Relaxation rate of a birth–death process with stimulated and spontaneous emission

A count n = 0, 1, 2, … rises by one at rate b(n) = 6(n + 1) (stimulated and spontaneous emission) and falls by one at rate d(n) = 6n + 0.1n(n − 1) + 0.1n(n − 1)(n − 2) (decay + pairwise competition + three-body loss). Bound the generator's gap Δ, with no cut-off on n.

Bounds are rounded outwards (lower ones down, upper ones up), and the constant B in Hardy's inequality is rounded up. Percentages come from the printed bounds.

For any observable f, the differences f(n+1) − f(n) decay under a tridiagonal matrix whose row n is −d(n), a(n) = b(n) + d(n+1), −b(n+1). Constants drop out, so its lowest level is Δ. A positive trial vector with successive ratios v(n) gives Chen's Barta-type bound Δ ≥ inf κ(n), κ = a(n) − d(n)/v(n−1) − b(n+1)v(n).
With v = 1, κ = 0.3n² − 0.1n, and runs 0, 0.2, 1, 2.4, 4.4, 7, …. Its least value is at n = 0, and gives no bound.

From π(n+1)/π(n) = b(n)/d(n+1), the equilibrium π runs 0.158, 0.158, 0.155, 0.145, 0.126, 0.10, 0.070, 0.044, 0.024, 0.012, 0.0050, …, with median 3. Hardy's inequality gives Δ ≥ 1/(4B), where B is the largest product of a tail's probability and the resistance Σ1/(πb) between it and the median. From the unrounded π, the largest on each side are 0.158 × 1.94 for n ≤ 0 and 0.258 × 0.550 for n ≥ 5. So Δ ≥ 1/(4 × 0.307) ≥ 0.814.

To force κ ≥ x, take p(n) = b(n+1)v(n) from the pivots p(n) = a(n) − x − b(n)d(n)/p(n−1):
n | b | d | a | p at x = 3.19, rounded down | at 3.21, up
0 | 6 | 0 | 12 | 8.81 | 8.79
1 | 12 | 6 | 24.2 | 12.83 | 12.8
2 | 18 | 12.2 | 37.2 | 16.89 | 16.84
3 | 24 | 19.2 | 51.6 | 21.12 | 21.03
4 | 30 | 27.6 | 68 | 25.6 | 25.42
5 | 36 | 38 | 87 | 30.37 | 29.98
6 | 42 | 51 | 109.2 | 35.47 | 34.55
7 | 48 | 67.2 | 135.2 | 41.07 | 38.63
8 | 54 | 87.2 | 165.6 | 47.75 | 40.5
9 | 60 | 111.6 | 201 | 57.57 | 32.46
10 | 66 | 141 | 242 | 77.16 | −47.9
11 | 72 | 176 | 289.2 | – | –
As p(10) ≥ b(11), continue with v = 1. Then κ(11 + j) − 3.19 ≥ 0.3j² + 6.5j + 32.01 ≥ 0, so Δ ≥ 3.19. The pivot −47.9 shows that a finite block has a level at or below 3.21, so Δ ≤ 3.21.

The same two tests, with x optimized:
pivots kept | tail v | Δ ≥ | Δ ≤ | width over the best upper bound | seconds
2 | 1 | 0.132 | 7.65 | 235% | 0.03
4 | 1 | 1.19 | 4.69 | 109% | 0.03
6 | 1 | 2.52 | 3.68 | 36% | 0.03
9 | 1 | 3.163 | 3.248 | 2.7% | 0.03
11 | 1 | 3.1956 | 3.2048 | 0.29% | 0.03
13 | 1 | 3.19841 | 3.19906 | 0.020% | 0.03
15 | 1 | 3.19857 | 3.19861 | 0.0013% | 0.02

So 3.19857 ≤ Δ ≤ 3.19861, a width of 0.0013% of the upper bound. Hardy reaches 25% of that bound. The test function n has ⟨b⟩/Var n ≈ 24.1/5.54, about 1.36 times that bound (uncertified).